# Bounds from the two-particle reduced Hamiltonian: 5 electrons in 4 orbitals of the radical cation of oxirene

C₂H₂O⁺, the radical cation of oxirene (SMILES C1=CO1, with its heavy atoms numbered from the left). It lies in the yz plane. Bond lengths in Å: C1–C2 1.32; C2–O, C1–O 1.37. We keep 5 electrons in 4 localized ROHF/cc-pVDZ orbitals of the doublet, and freeze the other 16. Filled in the mean field: 1 = sp(O), 2 = sp(C1) − sp(C2) − py(O). Half filled: 3 = px(C1) + px(C2) − px(O). Empty: 4 = σ*(C2–O).

H = Σ h_pq E_pq + ½ Σ (pq|rs) (E_pq E_rs − δ_qr E_ps), where E_pq = a†_p↑ a_q↑ + a†_p↓ a_q↓. It is defined by these rounded integrals, in units of 5 millihartree, with h_pq = h_qp and (pq|rs) = (qp|rs) = (rs|pq). Any others are zero.
h11 = −771, h22 = −676, h33 = −540, h44 = −458, h14 = −4, h24 = −72
(11|11) = 180, (11|22) = 130, (11|33) = 108, (11|44) = 103, (22|22) = 135, (22|33) = 102, (22|44) = 113, (33|33) = 99, (33|44) = 97, (44|44) = 132
(12|12) = 15, (13|13) = 14, (14|14) = 9, (23|23) = 3, (24|24) = 18, (34|34) = 4
(11|14) = 8, (11|24) = 28, (22|14) = −2, (22|24) = 16, (33|14) = −2, (33|24) = 8, (44|12) = −4, (44|14) = −9, (44|24) = −1
(12|14) = 9, (12|24) = −2, (13|34) = −3, (14|24) = 2, (23|34) = 1

Proved bounds are rounded outwards, and the gaps between them come from the printed numbers. Means, estimates and other approximate numbers below are rounded one at a time, so a list of them can miss its exact total in the last digit, and one that shows as zero may just be small. The bounds and gains that are used to compare choices come from unrounded coefficients, so a proof with rounded ones can differ from them. Choices that are combined are tuned again together, so their gains do not simply add.

The aim is to bound the lowest energy E of 5 electrons from below, with a proof that diagonalizes only a two-particle matrix.

## A trial state

H is small enough to diagonalize numerically, so we use the ground state and its energy to choose a short trial state, allowing up to nine configurations and 36 determinants in all. For an upper bound, mix these configurations, where |22↑0⟩ means a†_1↑ a†_1↓ a†_2↑ a†_2↓ a†_3↑ acting on the vacuum, and so on:
φ1 = |22↑0⟩
φ2 = |20↑2⟩
The determinant |22↑0⟩ has the energy −2·771 − 2·676 − 540 + 180 + 135 + 4·130 + 2·108 + 2·102 − 2·15 − 14 − 3 = −2226. By the Slater–Condon rules, the lower triangle of ⟨φi|H + 2226|φj⟩ is
φ1: 0
φ2: 18, 326
Take ψ = 20 φ1 − φ2. Then ⟨ψ|H + 2226|ψ⟩ = −394 and ⟨ψ|ψ⟩ = 401, so E ≤ −2226 − 394/401 ≤ −2226.98.

## Putting every pair in the lowest pair state

Each of N particles belongs to N − 1 pairs, so H is the sum over all pairs of M/(N − 1), where M = h(1) + h(2) + (N − 1) v(1, 2) is Coleman's reduced Hamiltonian for two particles, and v is the repulsion. If M's lowest eigenvalue is m, then M − m is a sum of projectors on pair states, each of which contributes the square of an operator that removes a pair. There are N(N − 1)/2 pairs, so E ≥ N m/2.

Write s12 for the singlet pair state of orbitals 1 and 2, t12 for their triplets, and so on. The diagonal of M is 2 h_pp + (N − 1)(pp|pp) for s_pp, and h_pp + h_qq + (N − 1)((pp|qq) ± (pq|pq)) for s_pq and t_pq. All eigenvalues below include the off-diagonal elements too, and were bounded in exact arithmetic.

With N = 5 electrons, the diagonal is
s11 −822, s12 −867, s13 −823, s14 −781, s22 −812, s23 −796, s24 −610, s33 −684, s34 −594, s44 −388
t12 −987, t13 −935, t14 −853, t23 −820, t24 −754, t34 −626
Its lowest singlet and triplet eigenvalues are at least −927.88 and −987.22, so E ≥ −2.5·987.22 = −2468.05.

The same can be done with the 3 holes. The completely filled state has the energy −1858. Holes repel each other as electrons do, and their one-particle matrix is minus the Fock matrix of that state, h′_pq = −h_pq − Σ_r (2 (pq|rr) − (pr|rq)):
h′11 = −53, h′22 = −113, h′33 = −152, h′44 = −269, h′12 = 10, h′14 = 8, h′24 = −5

With N = 3 holes, the diagonal is
s11 254, s12 124, s13 39, s14 −98, s22 44, s23 −55, s24 −120, s33 −106, s34 −219, s44 −274
t12 64, t13 −17, t14 −134, t23 −67, t24 −192, t34 −235
Its lowest singlet and triplet eigenvalues are at least −281.27 and −235.9, so E ≥ −1858 − 1.5·281.27 = −2279.905.

Holes do better, so go on with holes. The bound is still about 52.9 below the upper bound.

## Limits on how the pairs can be distributed

From now on let s12 and t12 also stand for the mean numbers of hole pairs in those states, and n1 for the mean number of holes in orbital 1. Counting pairs gives 2 n1 = 2 s11 + Σ_q (s1q + t1q), over q ≠ 1. The bound lets all 3 pairs sit in one state, which fermions can't do. None of these quantities can be negative:
- 1.5 − Σ s, summed over all singlet states, which is half the excess of the total spin squared over its least value.
- 1 − n_p + s_pp, 2 − n_p − n_q + 2 s_pq and 6 − 3 n_p − 3 n_q + 2 t_pq, from squaring the operators that add a pair of holes (the D condition).
- n_p − 2 s_pp, n_p + s_pq − t_pq and 3 n_p − 3 s_pq − t_pq, from squaring the operators that flip a spin in p, or move a particle from p to q without or with a spin matrix (the G condition).
Subtracting any positive multiples of them from H only lowers it, and changes only the diagonal of M and a constant. Subtracting x s_pq or x t_pq lowers that element by 2x, and subtracting x n_p lowers each element by x for each of its particles in p.

Optimizing all 45 quantities together shows that they could raise the bound to about −2230.67 (computed, not proved), and we look for a short proof that comes close to that. We add a few quantities at a time, and stop when the rest would close little of the gap to the upper bound.

## Round 1

The bound so far would be reached by about these numbers of pairs, after sharing out any under 0.1 among the rest:
s44 = 3
They imply n ≈ (0.00, 0.00, 0.00, 3.00), against (0.00, 0.00, 1.00, 2.00) in ψ. That puts more than two holes in orbital 4. By itself a quantity can help only if it is negative for these numbers, and it can be used most heavily if it is nearly zero in ψ. Each table has a selection of the quantities not yet subtracted. Of those that are clearly negative, it has up to seven that are most negative compared with their effect on M, and any with Σ s. Of those that are clearly positive, it has the one that is smallest in ψ. The last column is what each quantity would add alone, with the best multiples (computed, not proved).

| quantity | for these numbers | in ψ | gain |
| --- | --- | --- | --- |
| 1.5 − Σ s | −1.50 | 0.00 | 34.0 |
| 1 − n3 + s33 | 1.00 | 0.00 | 0.0 |
| n4 − 2 s44 | −3.00 | 0.00 | 44.7 |
| 2 − n1 − n4 + 2 s14 | −1.00 | 0.00 | 26.1 |
| 6 − 3 n1 − 3 n4 + 2 t14 | −3.00 | 0.01 | 43.9 |
| 2 − n2 − n4 + 2 s24 | −1.00 | 0.00 | 24.2 |
| 6 − 3 n2 − 3 n4 + 2 t24 | −3.00 | 0.00 | 44.9 |
| 2 − n3 − n4 + 2 s34 | −1.00 | 0.00 | 14.4 |

Optimizing these together, and leaving out those that add little, leads us to subtract
23(1.5 − Σ s) + 15.5(2 − n3 − n4 + 2 s34)

This leaves the constant 65.5 to pay, and the diagonal of M becomes
s11 300, s12 170, s13 100.5, s14 −36.5, s22 90, s23 6.5, s24 −58.5, s33 −29, s34 −204, s44 −197
t12 64, t13 −1.5, t14 −118.5, t23 −51.5, t24 −176.5, t34 −204
Its lowest singlet and triplet eigenvalues are at least −205.02 and −204.97, so E ≥ −1858 − 1.5·205.02 − 65.5 = −2231.03.

## Where the slack is

As we saw, all the quantities together give about −2230.67. They only change the diagonal of M. The full D, Q and G conditions, whose squares also mix different orbitals, would give about −2227.31 with the same limit on the spin (both computed, not proved).

The lower bound is at most 4.05 below the upper bound. Evaluating each nonnegative part in ψ shows where that slack lies.

| part | slack |
| --- | --- |
| 23(1.5 − Σ s) | 0.00 |
| 15.5(2 − n3 − n4 + 2 s34) | 0.04 |
| the pairs above the lowest eigenvalue of M | 4.01 |

## Result

So −2231.03 ≤ E ≤ −2226.98 is proved for this Hamiltonian. The window is 4.05 wide (about 20 millihartree). Diagonalizing in floating point gives E ≈ −2227.25, which isn't part of the proof.

# The same method for two lone pairs and one unpaired electron of MnS₄²⁻

MnS₄²⁻, tetrahedral at the metal. We keep 5 electrons in 6 localized ROHF/def2-SVP orbitals of the doublet, and freeze the other 86. Filled in the mean field: 1 = p(S5), 2 = p′(S5). Half filled: 3 = p(S4). Empty: 4 = outer d(S5), 5 = outer d′(S5), 6 = outer π(Mn–S5). Outer orbitals lie beyond the valence shells. Only the repulsion integrals that round to at least 20 millihartree in size are kept, and the mean field of the others is included in h.

H = Σ h_pq E_pq + ½ Σ (pq|rs) (E_pq E_rs − δ_qr E_ps), where E_pq = a†_p↑ a_q↑ + a†_p↓ a_q↓. It is defined by these rounded integrals, in units of 10 millihartree, with h_pq = h_qp and (pq|rs) = (qp|rs) = (rs|pq). Any others are zero.
h11 = −136, h22 = −134, h33 = −75, h44 = −58, h55 = −59, h66 = −61, h13 = 5, h15 = 2, h45 = 1, h46 = 1, h56 = 3
(11|11) = 42, (11|22) = 38, (11|33) = 17, (11|44) = 45, (11|55) = 44, (11|66) = 40, (22|22) = 44, (22|33) = 16, (22|44) = 46, (22|55) = 44, (22|66) = 44, (33|33) = 45, (33|44) = 16, (33|55) = 16, (33|66) = 16, (44|44) = 54, (44|55) = 49, (44|66) = 46, (55|55) = 51, (55|66) = 45, (66|66) = 49
(12|12) = 2, (14|14) = 7, (15|15) = 7, (24|24) = 7, (25|25) = 7, (26|26) = 7, (45|45) = 2, (46|46) = 3, (56|56) = 3
(11|13) = −3, (11|46) = 2, (22|13) = −2, (22|46) = 2, (33|13) = 2, (33|15) = −2, (44|13) = −3, (44|46) = 2, (55|13) = −3, (55|46) = 2, (66|13) = −2, (66|46) = 2
(14|25) = −4, (15|24) = 4

The aim is to bound the lowest energy E of 5 electrons from below, with a proof that diagonalizes only a two-particle matrix.

## A trial state

H is small enough to diagonalize numerically, so we use the ground state and its energy to choose a short trial state, allowing up to nine configurations and 36 determinants in all. For an upper bound, mix these configurations, where |22↑000⟩ means a†_1↑ a†_1↓ a†_2↑ a†_2↓ a†_3↑ acting on the vacuum, and so on:
φ1 = |22↑000⟩
φ2 = 2|↑↑↑↓↓0⟩ − |↑↓↑↑↓0⟩ − |↑↓↑↓↑0⟩ − |↓↑↑↑↓0⟩ − |↓↑↑↓↑0⟩ + 2|↓↓↑↑↑0⟩
φ3 = |20↑002⟩
φ4 = |02↑020⟩
φ5 = |20↑020⟩
φ6 = |20↑200⟩
φ7 = |02↑200⟩
The determinant |22↑000⟩ has the energy −2·136 − 2·134 − 75 + 42 + 44 + 4·38 + 2·17 + 2·16 − 2·2 = −315. By the Slater–Condon rules, the lower triangle of ⟨φi|H + 315|φj⟩ is
φ1: 0
φ2: 48, 2328
φ3: 7, 0, 163
φ4: 7, 24, 0, 175
φ5: 7, 24, 3, 2, 171
φ6: 7, 24, 3, 0, 2, 180
φ7: 7, 24, 0, 2, 0, 2, 188
Take ψ = 50 φ1 − φ2 − 2 φ3 − 2 φ4 − 2 φ5 − 2 φ6 − 2 φ7. Then ⟨ψ|H + 315|ψ⟩ = −5468 and ⟨ψ|ψ⟩ = 2532, so E ≤ −315 − 5468/2532 ≤ −317.15.

## Putting every pair in the lowest pair state

All eigenvalues below include the off-diagonal elements too, and were bounded in exact arithmetic.

With N = 5 electrons, the diagonal is
s11 −104, s12 −110, s13 −143, s14 14, s15 9, s16 −37, s22 −92, s23 −145, s24 20, s25 11, s26 9, s33 30, s34 −69, s35 −70, s36 −72, s44 100, s45 87, s46 77, s55 86, s56 72, s66 74
t12 −126, t13 −143, t14 −42, t15 −47, t16 −37, t23 −145, t24 −36, t25 −45, t26 −47, t34 −69, t35 −70, t36 −72, t45 71, t46 53, t56 48
Its lowest singlet and triplet eigenvalues are at least −147.98 and −145.61, so E ≥ −2.5·147.98 = −369.95.

The same can be done with the 7 holes. The completely filled state has the energy 1237. Holes repel each other as electrons do, and their one-particle matrix is minus the Fock matrix of that state, h′_pq = −h_pq − Σ_r (2 (pq|rr) − (pr|rq)):
h′11 = −258, h′22 = −263, h′33 = −132, h′44 = −381, h′55 = −369, h′66 = −357, h′13 = 16, h′15 = 2, h′45 = −1, h′46 = −17, h′56 = −3

With N = 7 holes, the diagonal is
s11 −264, s12 −281, s13 −288, s14 −327, s15 −321, s16 −375, s22 −262, s23 −299, s24 −326, s25 −326, s26 −314, s33 6, s34 −417, s35 −405, s36 −393, s44 −438, s45 −444, s46 −444, s55 −432, s56 −438, s66 −420
t12 −305, t13 −288, t14 −411, t15 −405, t16 −375, t23 −299, t24 −410, t25 −410, t26 −398, t34 −417, t35 −405, t36 −393, t45 −468, t46 −480, t56 −474
Its lowest singlet and triplet eigenvalues are at least −463.34 and −484.67, so E ≥ 1237 − 3.5·484.67 = −459.345.

Electrons do better, so go on with electrons. The bound is still about 52.8 below the upper bound.

## Limits on how the pairs can be distributed

From now on let s12 and t12 also stand for the mean numbers of electron pairs in those states, and n1 for the mean number of electrons in orbital 1. Counting pairs gives 4 n1 = 2 s11 + Σ_q (s1q + t1q), over q ≠ 1. The bound lets all 10 pairs sit in one state, which fermions can't do. None of these quantities can be negative:
- 4 − Σ s, summed over all singlet states, which is half the excess of the total spin squared over its least value.
- 1 − n_p + s_pp, 2 − n_p − n_q + 2 s_pq and 6 − 3 n_p − 3 n_q + 2 t_pq, from squaring the operators that add a pair of electrons (the Q condition).
- n_p − 2 s_pp, n_p + s_pq − t_pq and 3 n_p − 3 s_pq − t_pq, from squaring the operators that flip a spin in p, or move a particle from p to q without or with a spin matrix (the G condition).
Subtracting x s_pq or x t_pq lowers that element by 4x, and subtracting x n_p lowers each element by x for each of its particles in p.

Optimizing all 103 quantities together shows that they could raise the bound to about −330.45 (computed, not proved), and we look for a short proof that comes close to that.

## Round 1

The bound so far would be reached by about these numbers of pairs, after sharing out any under 0.1 among the rest:
s11 = 0.65, s13 = 9.35
They imply n ≈ (2.66, 0.00, 2.34, 0.00, 0.00, 0.00), against (1.99, 1.99, 1.00, 0.01, 0.01, 0.00) in ψ. That puts more than two electrons in orbitals 1 and 3. The last column is what each quantity would add alone, with the best multiples (computed, not proved).

| quantity | for these numbers | in ψ | gain |
| --- | --- | --- | --- |
| 4 − Σ s | −6.00 | 0.00 | 3.5 |
| 1 − n1 + s11 | −1.01 | 0.00 | 2.8 |
| n1 − 2 s11 | 1.36 | 0.00 | 0.0 |
| 1 − n3 + s33 | −1.34 | 0.00 | 20.3 |
| 6 − 3 n1 − 3 n2 + 2 t12 | −1.99 | 0.01 | 4.7 |
| 6 − 3 n1 − 3 n3 + 2 t13 | −9.00 | 0.02 | 5.0 |
| 3 n1 − 3 s13 − t13 | −20.06 | 2.98 | 5.8 |
| 3 n3 − 3 s13 − t13 | −21.04 | 0.02 | 4.4 |

Optimizing these together, and leaving out those that add little, leads us to subtract
20.9(1 − n1 + s11) + 4.4(n1 − 2 s11) + 31.3(1 − n3 + s33) + 4.4(6 − 3 n1 − 3 n3 + 2 t13)

This leaves the constant 78.6 to pay, and the diagonal of M becomes
s11 −93, s12 −80.3, s13 −68.8, s14 43.7, s15 38.7, s16 −7.3, s22 −92, s23 −100.5, s24 20, s25 11, s26 9, s33 −6.2, s34 −24.5, s35 −25.5, s36 −27.5, s44 100, s45 87, s46 77, s55 86, s56 72, s66 74
t12 −96.3, t13 −104, t14 −12.3, t15 −17.3, t16 −7.3, t23 −100.5, t24 −36, t25 −45, t26 −47, t34 −24.5, t35 −25.5, t36 −27.5, t45 71, t46 53, t56 48
Its lowest singlet and triplet eigenvalues are at least −104.37 and −104.49, so E ≥ −2.5·104.49 − 78.6 = −339.825.

## Round 2

The bound so far would be reached by about these numbers of pairs, after sharing out any under 0.1 among the rest:
s11 = 1.01, s22 = 0.42, t12 = 4.46, t13 = 1.53, t23 = 2.43, t45 = 0.15
They imply n ≈ (2.00, 1.93, 0.99, 0.04, 0.04, 0.00).

| quantity | for these numbers | in ψ | gain |
| --- | --- | --- | --- |
| 4 − Σ s | 2.57 | 0.00 | 0.0 |
| 1 − n2 + s22 | −0.51 | 0.00 | 1.7 |
| 2 − n1 − n2 + 2 s12 | −1.94 | 0.00 | 5.3 |
| n1 + s12 − t12 | −2.46 | 0.01 | 6.4 |
| n2 + s12 − t12 | −2.53 | 0.01 | 6.6 |
| 2 − n1 − n3 + 2 s13 | −0.99 | 0.01 | 1.3 |
| 2 − n2 − n3 + 2 s23 | −0.92 | 0.01 | 0.4 |
| n3 + s23 − t23 | −1.44 | 0.01 | 0.7 |

Optimizing these together with the ones subtracted earlier, and leaving out those that add little, leads us to subtract, in all,
3.4(1 − n1 + s11) + 2(1 − n2 + s22) + 30.6(1 − n3 + s33) + 2.7(n2 + s12 − t12) + 2.1(6 − 3 n1 − 3 n3 + 2 t13)

This leaves the constant 48.6 to pay, and the diagonal of M becomes
s11 −98.2, s12 −111.8, s13 −96.4, s14 23.7, s15 18.7, s16 −27.3, s22 −101.4, s23 −108.8, s24 19.3, s25 10.3, s26 8.3, s33 −18.6, s34 −32.1, s35 −33.1, s36 −35.1, s44 100, s45 87, s46 77, s55 86, s56 72, s66 74
t12 −106.2, t13 −113.2, t14 −32.3, t15 −37.3, t16 −27.3, t23 −108.8, t24 −36.7, t25 −45.7, t26 −47.7, t34 −32.1, t35 −33.1, t36 −35.1, t45 71, t46 53, t56 48
Its lowest singlet and triplet eigenvalues are at least −113.71 and −113.68, so E ≥ −2.5·113.71 − 48.6 = −332.875.

## Round 3

This round allows every quantity subtracted earlier, including any since left out. With those, the best bound would be reached by about these numbers of pairs, after sharing out any under 0.1 among the rest:
s11 = 1.02, s12 = 1.01, s13 = 0.57, s22 = 0.93, s23 = 0.5, t12 = 2.96, t13 = 1.55, t23 = 1.46
They imply n ≈ (2.03, 1.95, 1.02, 0.00, 0.00, 0.00).

| quantity | for these numbers | in ψ | gain |
| --- | --- | --- | --- |
| n2 − 2 s22 | 0.09 | 0.00 | 0.0 |
| 3 n2 − 3 s12 − t12 | −0.15 | 0.03 | 0.0 |
| 3 n3 − 3 s13 − t13 | −0.20 | 0.02 | 0.0 |
| 6 − 3 n1 − 3 n4 + 2 t14 | −0.10 | 0.01 | 0.0 |
| 6 − 3 n1 − 3 n5 + 2 t15 | −0.10 | 0.01 | 0.0 |
| 6 − 3 n1 − 3 n6 + 2 t16 | −0.10 | 0.03 | 0.0 |

Optimizing these together with the ones subtracted earlier would add only about 0.03, so we stop short of what all the quantities together give.

## Where the slack is

As we saw, all the quantities together give about −330.45. They only change the diagonal of M. The full D, Q and G conditions, whose squares also mix different orbitals, would give about −317.29 with the same limit on the spin (both computed, not proved).

The lower bound is at most 15.73 below the upper bound.

| part | slack |
| --- | --- |
| 3.4(1 − n1 + s11) | 0.01 |
| 2(1 − n2 + s22) | 0.01 |
| 30.6(1 − n3 + s33) | 0.00 |
| 2.7(n2 + s12 − t12) | 0.02 |
| 2.1(6 − 3 n1 − 3 n3 + 2 t13) | 0.03 |
| the pairs above the lowest eigenvalue of M | 15.64 |
| rounding of the total and of the rows above | 0.02 |

## Result

So, rounding outwards, −332.88 ≤ E ≤ −317.15 is proved for this Hamiltonian. The window is 15.73 wide (about 157 millihartree). Diagonalizing in floating point gives E ≈ −317.20, which isn't part of the proof.